Bounding an observable with 2-RDM conditions: 9 electrons in 7 orbitals of the ketenyl radical with its C2–C1–H angle at 165°

The ketenyl radical (C₂HO, SMILES [CH]=C=O, with its heavy atoms numbered from the left), with its C2–C1–H angle set to 165°. It lies in the xy plane. Bond lengths in Å: C1–C2 1.25; C2–O 1.18. We keep 9 electrons in 7 localized ROHF/cc-pVDZ orbitals of the doublet, and freeze the other 12. Filled in the mean field: 1 = σ(C1–C2), 2 = sp(O), 3 = πz(C2–O), 4 = π(C1–C2). Half filled: 5 = pz(C1) + pz(C2) − pz(O). Empty: 6 = πz*(C1–C2–O), 7 = σ*(C1–C2).

H = Σ h_pq E_pq + ½ Σ (pq|rs)(E_pq E_rs − δ_qr E_ps), where E_pq = a_p†a_q + b_p†b_q, and a and b annihilate up and down electrons. Our bounds are for this finite model, defined by these rounded integrals, with h_pq = h_qp, (pq|rs) = (qp|rs) = (rs|pq) and all others zero. Repulsion integrals under 8 were replaced by their mean field. All energies are in millihartree.
h11 = −4514, h22 = −4115, h33 = −3915, h44 = −3426, h55 = −3375, h66 = −3398, h77 = −3002, h12 = 20, h14 = −10, h17 = 120, h27 = 59, h35 = 49, h36 = −4, h47 = 42, h56 = 267
(11|11) = 765, (11|22) = 254, (11|33) = 364, (11|44) = 542, (11|55) = 502, (11|66) = 504, (11|77) = 722, (22|22) = 886, (22|33) = 586, (22|44) = 228, (22|55) = 289, (22|66) = 393, (22|77) = 264, (33|33) = 588, (33|44) = 304, (33|55) = 339, (33|66) = 459, (33|77) = 372, (44|44) = 493, (44|55) = 429, (44|66) = 411, (44|77) = 540, (55|55) = 459, (55|66) = 423, (55|77) = 504, (66|66) = 506, (66|77) = 522, (77|77) = 737
(13|13) = 17, (14|14) = 80, (15|15) = 66, (16|16) = 28, (17|17) = 140, (23|23) = 63, (25|25) = 19, (26|26) = 31, (35|35) = 73, (36|36) = 101, (37|37) = 9, (45|45) = 19, (46|46) = 11, (47|47) = 35, (56|56) = 106, (57|57) = 30, (67|67) = 41
(11|12) = 10, (11|14) = 10, (11|17) = −9, (11|27) = 8, (11|35) = 89, (11|36) = −84, (11|47) = −11, (11|56) = 20, (22|17) = −35, (22|27) = −34, (22|35) = −152, (22|36) = 140, (22|56) = −132, (33|17) = −58, (33|27) = −20, (33|35) = −93, (33|36) = 49, (33|47) = −10, (33|56) = −118, (44|17) = 27, (44|35) = 61, (44|36) = −47, (44|56) = 48, (55|17) = 44, (55|35) = 43, (55|36) = −12, (55|56) = 55, (66|17) = −45, (66|35) = 13, (66|36) = −42, (66|47) = −9, (66|56) = −38, (77|12) = 9, (77|14) = 14, (77|35) = 83, (77|36) = −81, (77|47) = −8, (77|56) = 31
(13|15) = 30, (13|16) = −13, (13|67) = 24, (14|47) = 11, (15|16) = −8, (15|26) = 8, (15|57) = 21, (15|67) = 44, (16|37) = 15, (16|57) = 22, (16|67) = −16, (17|36) = 42, (17|47) = 12, (17|56) = 82, (23|25) = −33, (23|26) = 42, (25|26) = −24, (27|35) = 11, (27|36) = −8, (27|56) = 10, (35|36) = −68, (35|56) = 48, (37|57) = 10, (37|67) = −11, (47|56) = 8

We want two-sided bounds on A = n6, the number of electrons in πz*(C1–C2–O), in the lowest doublet. Which conditions matter for it? The variational 2-RDM (two-electron reduced density matrix) lower bound, or bootstrap, is a semidefinite program. Its unknowns are the one- and two-body moments (expectation values), and it minimizes ⟨H⟩ under conditions that the true state meets. The moments that it finds, the minimizer, need not be those of any state. They can be taken real, and averaged over spin rotations and the changes of orbitals' signs that leave H unchanged. For an open shell, averaging over rotations makes the program smaller but the bound weaker. We start with the sum rules ⟨N⟩ = 9, ⟨E_pq N⟩ = 9⟨E_pq⟩ and ⟨S²⟩ = ¾, and with ⟨O†O⟩ ≥ 0 for every O that removes two electrons (the P condition), adds two (Q) or moves one (G). To bound A, we minimize ⟨A⟩ or ⟨−A⟩ instead, with the ceiling ⟨H⟩ ≤ −20885.43, which is just above the energy of CI in the configurations 2222100, 2212110, 2212200, 2202120, 2202210, 1222011, 0222102, 1212111, 1222101, 2220102, 0222120 and 2022120. We build several such CI states with the help of the exact eigenvector, and pick one with a small error. At each step we try further conditions, going on to larger ones, up to a limit, if none gains much. We shortlist them by their results, and from that list keep the cheapest that narrows the range at least two thirds as much as the best. Tables also give the gain in the energy bound.

For orbital 1, say, α1 = a1†a1, β1 = b1†b1, α1′ = 1 − α1, n1 = E11, m1 = 2 − n1, S1 is its spin, and s1 and d1 project on single and double occupation. A configuration lists the number of electrons in each orbital. We compare with a trial state, here the lowest doublet eigenvector, at −20887.058. Its main configurations, with their weights rounded down, are 2222100 95.5%, 2212110 1.3%, 2212200 1.2%, 2202120 0.77%, 2202210 0.48%, 1222011 0.22%. Numbers are computed in floating point unless they are called proved. Proved bounds are rounded outwards. Unproved energies and gains can be off by 1 in their last digit, as we round them so that they add up. Working uses the printed numbers, an expectation value given without working uses the unrounded moments, and a 0 may be a small number rounded.

The trial state has ⟨A⟩ = 0.0388. Adding λA to H, made Hermitian, would change its energy by λ⟨A⟩ − ½χλ² to second order, with χ = 0.119 per hartree. So actual states with a small extra energy g can shift ⟨A⟩ by about √(2χg). P, Q and G bound the energy by −20896.550, which is g = 11.120 below the ceiling, and that suggests a range of ±0.0514. Diagonalizing H + λA for all λ shows that actual doublet states within that g shift it by −0.0337 and +0.0694 at most.

Step 1. The range is 0.0068 to 0.1188, a width of 0.1120. We always look at the end that is further from the trial state's value. Here that is the upper end, the minimizer of ⟨−A⟩. We show a few of the moments, rounded, in units of 10⁻⁴. We mostly pick ones that differ a lot from the trial state's, or that A or a test below depends on.
moment | meaning | trial state | minimizer
d7 | σ*(C1–C2) doubly occupied | 20 | 47
m4 | holes in π(C1–C2) | 7 | 444
n6 | electrons in πz*(C1–C2–O) | 388 | 1188
m3n6 | holes in πz(C2–O) times electrons in πz*(C1–C2–O) | 558 | 1699
S6·S7 | spin correlation of πz*(C1–C2–O) and σ*(C1–C2) | −13 | −34
E65 | an electron from orbital 5 to πz*(C1–C2–O) | −321 | −695
E63² | a pair from πz(C2–O) to πz*(C1–C2–O) | −1723 | −2995
Against the trial state, the minimizer changes the terms of H that move no electrons by +61.65. Among the others, it saves most on moving a pair from πz(C2–O) to πz*(C1–C2–O) (−12.84), then an electron from πz(C2–O) to πz*(C1–C2–O) (−11.46), then an electron from orbital 5 to πz*(C1–C2–O) (−11.13).

In the first two steps we search separately for broken equations ⟨[H, E_pq]⟩ = 0, and may reserve a numbered test for one of them, even if other kinds of test promise more. To find the other numbered tests, we scan thousands of simple inequalities at the minimizer, and pick a few that it breaks, favouring short ones with a large estimated gain.

(1) An eigenstate's energy doesn't change to first order when orbital 5 is rotated into πz*(C1–C2–O), so ⟨[H, E65]⟩ = 0. We write out the commutator's largest terms, with the moments as plain numbers, and add the others last.
⟨[H, E65]⟩ = ⟨58 − 55 s5 + 575 E65 + 68 E63² − 84 m3n6 + 84 E53n5 + 84 m3 + …⟩ = 58 − 55(0.9347) + 575(−0.0695) + 68(−0.2995) − 84(0.1699) + 84(0.1692) + 84(0.1197) + 28.07 ≈ −15.67, which is impossible.

(2) The spin of σ*(C1–C2) can't pair fully with σ(C1–C2) and πz*(C1–C2–O) at once. They have spin j ≤ 1, and its product with a spin ½ is at least −(j + 1)/2. So S7·(S1 + S6) ≥ −s7.
⟨s7 + S1·S7 + S6·S7⟩ = 25 + (−16) + (−34) = −25, which is impossible. The trial state gives 7.4.

(3) X = β6 + β7 − α7 takes integer values, so X(X − 1) ≥ 0.
⟨½X(X − 1)⟩ = ⟨α7 − β6α7 + β6β7 − α7β7⟩ = 60 − 47 + 25 − 47 = −9, which is impossible. The trial state gives 11.

Erdahl's T1 condition is ⟨O†O + OO†⟩ ≥ 0 for any sum O of products of three annihilators. The three-body terms cancel. T2 is like T1, but for products of a creator followed by two annihilators. Braces limit O to some orbitals. Three sets in braces give the orbitals for each of O's three factors. Doublet or quartet limits O to that spin. We can ask that a few orbitals have a positive reduced density matrix, with only the electron numbers and spins that the other orbitals can complete. Its higher moments are new unknowns, shared with any other condition on those orbitals. The Brillouin conditions are ⟨[H, E_pq]⟩ = 0, which holds in any eigenstate.
A condition's cost is its number of Lagrange multipliers: one for an equation or inequality, and r(r + 1)/2 for each spin block with r rows, which makes 3724 for P, Q and G.
To search for good orbitals for a type of condition, we estimate the gains of many choices for the end that we look at, solve with up to three of the most promising, and list the best for that end. Other candidates may just take the orbitals of a numbered test. In all we solve with 19 conditions, and list 10. From a long list like this one we also drop some at random, but never the best of all for that end.
condition | cost | energy gain | least ⟨A⟩ | greatest ⟨A⟩ | width
(1) alone | 1 | 0.000 | 0.0071 | 0.1178 | 0.1107
(2) alone | 1 | 0.224 | 0.0068 | 0.1168 | 0.1100
(3) alone | 1 | 0.000 | 0.0068 | 0.1181 | 0.1113
density matrix of {6,7} | 15 | 0.000 | 0.0068 | 0.1181 | 0.1113
Brillouin conditions | 21 | 0.000 | 0.0072 | 0.1175 | 0.1103
quartet T1 on {1,3,5,6,7} | 55 | 0.587 | 0.0075 | 0.1166 | 0.1091
density matrix of {3,5,6} | 104 | 2.363 | 0.0085 | 0.1026 | 0.0941
(2) for every choice of orbitals | 105 | 0.537 | 0.0072 | 0.1157 | 0.1085
T1 on {3,4,5,6} | 220 | 1.413 | 0.0074 | 0.1081 | 0.1007
quartet T2 on {1,3,5,6,7}†{1,6,7}{3,6,7} | 465 | 2.381 | 0.0085 | 0.1055 | 0.0970
The Brillouin conditions close 0% of the energy gap, and 2% of the range. We keep the density matrix of {3,5,6}.

Step 2. We look at the upper end, the minimizer of ⟨−A⟩.
moment | meaning | trial state | minimizer
d7 | σ*(C1–C2) doubly occupied | 20 | 49
m3 | holes in πz(C2–O) | 524 | 1285
n6 | electrons in πz*(C1–C2–O) | 388 | 1026
S6·S7 | spin correlation of πz*(C1–C2–O) and σ*(C1–C2) | −13 | −43
E63 | an electron from πz(C2–O) to πz*(C1–C2–O) | −167 | −359

(4) W = 2 S1·S7 + S6·S7 vanishes unless σ*(C1–C2) has an unpaired electron. If only orbital 1 has one too, W ≥ −3/2, and if only 6 has, W ≥ −¾. If both have, W is ¾ in the quartet and −¾ ± ½√3 in the doublets. So, rounding down, W ≥ −(13/8) s7.
⟨(13/8) s7 + 2 S1·S7 + S6·S7⟩ = (13/8)(26) + 2(−17) + (−43) ≈ −35, which is impossible. The trial state gives 12.7.

(5) The spin of σ*(C1–C2) can't pair fully with σ(C1–C2), sp(O) and πz*(C1–C2–O) at once. They have spin j ≤ 3/2. So S7·(S1 + S2 + S6) ≥ −(5/4) s7.
⟨(5/4) s7 + S1·S7 + S2·S7 + S6·S7⟩ = (5/4)(26) + (−17) + (−5) + (−43) = −32.5, which is impossible. The trial state gives 16.1.

The stability condition is ⟨[O†, [H, O]]⟩ ≥ 0 for every combination O of the E_pq, which keeps N and S and so can't lower the energy.
We solve with 22 conditions, and list 10.
condition | cost | energy gain | least ⟨A⟩ | greatest ⟨A⟩ | width
(5) alone | 1 | 0.263 | 0.0087 | 0.1004 | 0.0917
Brillouin conditions | 21 | 0.000 | 0.0088 | 0.1015 | 0.0927
T1 on {1,4,7} | 37 | 0.773 | 0.0089 | 0.0985 | 0.0896
density matrix of {1,6,7} | 104 | 1.489 | 0.0093 | 0.0954 | 0.0861
doublet T1 on {1,3}{4,5,7}{1,3,4,5,7} | 465 | 1.560 | 0.0097 | 0.0953 | 0.0856
T1 on {1,4,7}{1,6,7}{1,3,4,6} | 650 | 1.650 | 0.0096 | 0.0946 | 0.0850
density matrix of {1,5,6,7} | 847 | 4.685 | 0.0148 | 0.0793 | 0.0645
T1 on {1,3,4,5,7} | 875 | 1.929 | 0.0100 | 0.0936 | 0.0836
stability condition | 1225 | 0.000 | 0.0085 | 0.1026 | 0.0941
T2 on {1,6,7}†{1,7}{1,3,5,6} | 1266 | 2.579 | 0.0106 | 0.0890 | 0.0784
We keep the density matrix of {1,5,6,7}.

Step 3. We look at the upper end, the minimizer of ⟨−A⟩. The unit is now 10⁻⁵.
moment | meaning | trial state | minimizer
d7 | σ*(C1–C2) doubly occupied | 202 | 298
m3 | holes in πz(C2–O) | 5243 | 10164
n6 | electrons in πz*(C1–C2–O) | 3876 | 7934
m4n7 | holes in π(C1–C2) times electrons in σ*(C1–C2) | 90 | 478
E63 | an electron from πz(C2–O) to πz*(C1–C2–O) | −1671 | −2942

(6) X = α1′ + α2′ + α4′ − α7 takes integer values, so X(X − 1) ≥ 0.
⟨½X(X − 1)⟩ = ⟨α7 + α1′α2′ + α1′α4′ − α1′α7 + α2′α4′ − α2′α7 − α4′α7⟩ = 503 + 27 + 80 − 428 + 4 − 66 − 139 = −19, which is impossible. The trial state gives 36.

(7) While σ*(C1–C2) holds one electron, the other orbitals have spin 0 or 1, to make ½ in all. Then S7·S = ½(S² + S7² − (S − S7)²) is ¾ or −¼. So S7·S ≥ −¼ s7.
⟨S7·S⟩ = ⟨¾ s7 + S1·S7 + S2·S7 + S3·S7 + S4·S7 + S5·S7 + S6·S7⟩ = ¾(409) + (−207) + (−90) + 41 + (−58) + (−4) + (−138) ≈ −149
⟨¼ s7 + S7·S⟩ = ¼(409) + (−149) ≈ −47, which is impossible. The trial state gives 72.

We solve with 39 conditions, and list 10.
condition | cost | energy gain | least ⟨A⟩ | greatest ⟨A⟩ | width
(6) alone | 1 | 0.000 | 0.0148 | 0.0793 | 0.0645
(7) alone | 1 | 0.000 | 0.0148 | 0.0792 | 0.0644
Brillouin conditions | 21 | 0.081 | 0.0154 | 0.0780 | 0.0626
density matrix of {1,4,6,7} | 847 | 0.589 | 0.0162 | 0.0756 | 0.0594
density matrix of {1,2,4,7} | 847 | 0.253 | 0.0153 | 0.0768 | 0.0615
density matrices of {1,3,6,7} and {1,4,6,7} | 1694 | 0.805 | 0.0170 | 0.0741 | 0.0571
doublet T2 on {1,3,5,6,7}†{1,3,7}{1,6,7} | 2485 | 0.226 | 0.0153 | 0.0779 | 0.0626
T2 on {1,3,5,6,7}†{1,4,7}{1,5,6,7} | 6085 | 0.298 | 0.0155 | 0.0773 | 0.0618
all of T1 | 6958 | 0.677 | 0.0166 | 0.0745 | 0.0579
T2 on {1,3,5,6,7}†{1,3,6,7}{1,3,4,5,6,7} | 15365 | 0.656 | 0.0165 | 0.0749 | 0.0584
We keep the density matrix of {1,4,6,7}.

Step 4. We look at the upper end, the minimizer of ⟨−A⟩. The unit is now 10⁻⁴.
moment | meaning | trial state | minimizer
m3 | holes in πz(C2–O) | 524 | 980
n6 | electrons in πz*(C1–C2–O) | 388 | 756
S4·S5 | spin correlation of π(C1–C2) and orbital 5 | 0 | 3
E63 | an electron from πz(C2–O) to πz*(C1–C2–O) | −167 | −286
E53n7 | an electron from πz(C2–O) to orbital 5, times electrons in σ*(C1–C2) | −3 | −31

(8) While π(C1–C2) holds one electron, the other orbitals have spin 0 or 1, to make ½ in all. Then S4·S = ½(S² + S4² − (S − S4)²) is ¾ or −¼. So S4·S ≤ ¾ s4.
⟨S4·S⟩ = ⟨¾ s4 + S1·S4 + S2·S4 + S3·S4 + S4·S5 + S4·S6 + S4·S7⟩ = ¾(19) + 0 + 0 + 3 + 3 + 0 + (−2) = 18.25
⟨¾ s4 − S4·S⟩ = ¾(19) − 18.25 = −4, which is impossible. The trial state gives 0.6.

(9) This tests the amplitude for moving an electron from πz(C2–O) to orbital 5 with the T2 operators u = b3†a1a7, v = b5†a1a7 and w = b1†a3a7, writing (u,v) for ⟨u†v + vu†⟩.
(u,u) = ⟨α1β3′α7 + α1′β3α7′⟩ = ⟨α1′ − α1′β3′ − α1′α7 + β3′α7⟩ = 47 − 13 − 41 + 10 = 3
(v,v) = ⟨α1β5′α7 + α1′β5α7′⟩ = ⟨α7 + α1′β5 − α1′α7 − β5α7⟩ = 49 + 17 − 41 − 20 = 5
(w,w) = ⟨β1′α3α7 + β1α3′α7′⟩ = ⟨α3′ − β1′α3′ + β1′α7 − α3′α7⟩ = 490 − 13 + 26 − 7 = 496
(u,v) = ⟨b5†b3α1′ − b5†b3α7⟩ = −3 − (−11) = 8
(u,w) = ⟨−a3†b3†b1a1⟩ = −24
(v,w) = ⟨−a3†b5†b1a1⟩ = 5
For O = 15u − 12v + w, (O,O) = 225(3) + 144(5) + 496 − 360(8) + 30(−24) − 24(5) = −1829, which is impossible. The trial state gives 1773.

We solve with 28 conditions, and list 10.
condition | cost | energy gain | least ⟨A⟩ | greatest ⟨A⟩ | width
(9) alone | 1 | 0.000 | 0.0162 | 0.0755 | 0.0593
(8) alone | 1 | 0.033 | 0.0164 | 0.0755 | 0.0591
(8) for every choice of orbitals | 7 | 0.033 | 0.0164 | 0.0755 | 0.0591
Brillouin conditions | 21 | 0.030 | 0.0168 | 0.0747 | 0.0579
quartet T1 | 630 | 0.023 | 0.0165 | 0.0755 | 0.0590
density matrix of {1,3,5,7} | 847 | 0.271 | 0.0169 | 0.0735 | 0.0566
T1 on {1,3,5,6,7} | 875 | 0.121 | 0.0166 | 0.0748 | 0.0582
T1 on {1,3,4,5,6,7} | 2695 | 0.237 | 0.0168 | 0.0738 | 0.0570
all of T1 | 6958 | 0.498 | 0.0176 | 0.0720 | 0.0544
quartet T2 on {1,2,3,5,6,7}†{1,3,4,5,6,7}{2,3,4,5,6,7} | 8001 | 0.307 | 0.0170 | 0.0731 | 0.0561
We keep all of T1.

T2′ extends T2 by letting each of its two squares add its own single annihilators, on any of the same orbitals, to O.
For comparison, we add whole conditions to P, Q and G in place of ours.
condition | cost | energy gap | width | width with the Brillouin conditions too
all of T1 | 6958 | 3.437 | 0.0741 | 0.0728
all of T2′ | 74781 | 0.143 | 0.0413 | 0.0403

For the member of the multiplet with Sz = S, which S₊ annihilates, instead of the average over rotations, P, Q and G alone would cost 10675 and leave an energy gap of 2.852.

For the conditions that we kept, the Lagrange multipliers write A and −A as constants plus terms with nonnegative expectation values (sum-of-squares certificates, too long to print). Rounding them and the trial state, checking in exact arithmetic and rounding the result outwards proves 0.0175 ≤ ⟨A⟩ ≤ 0.0720.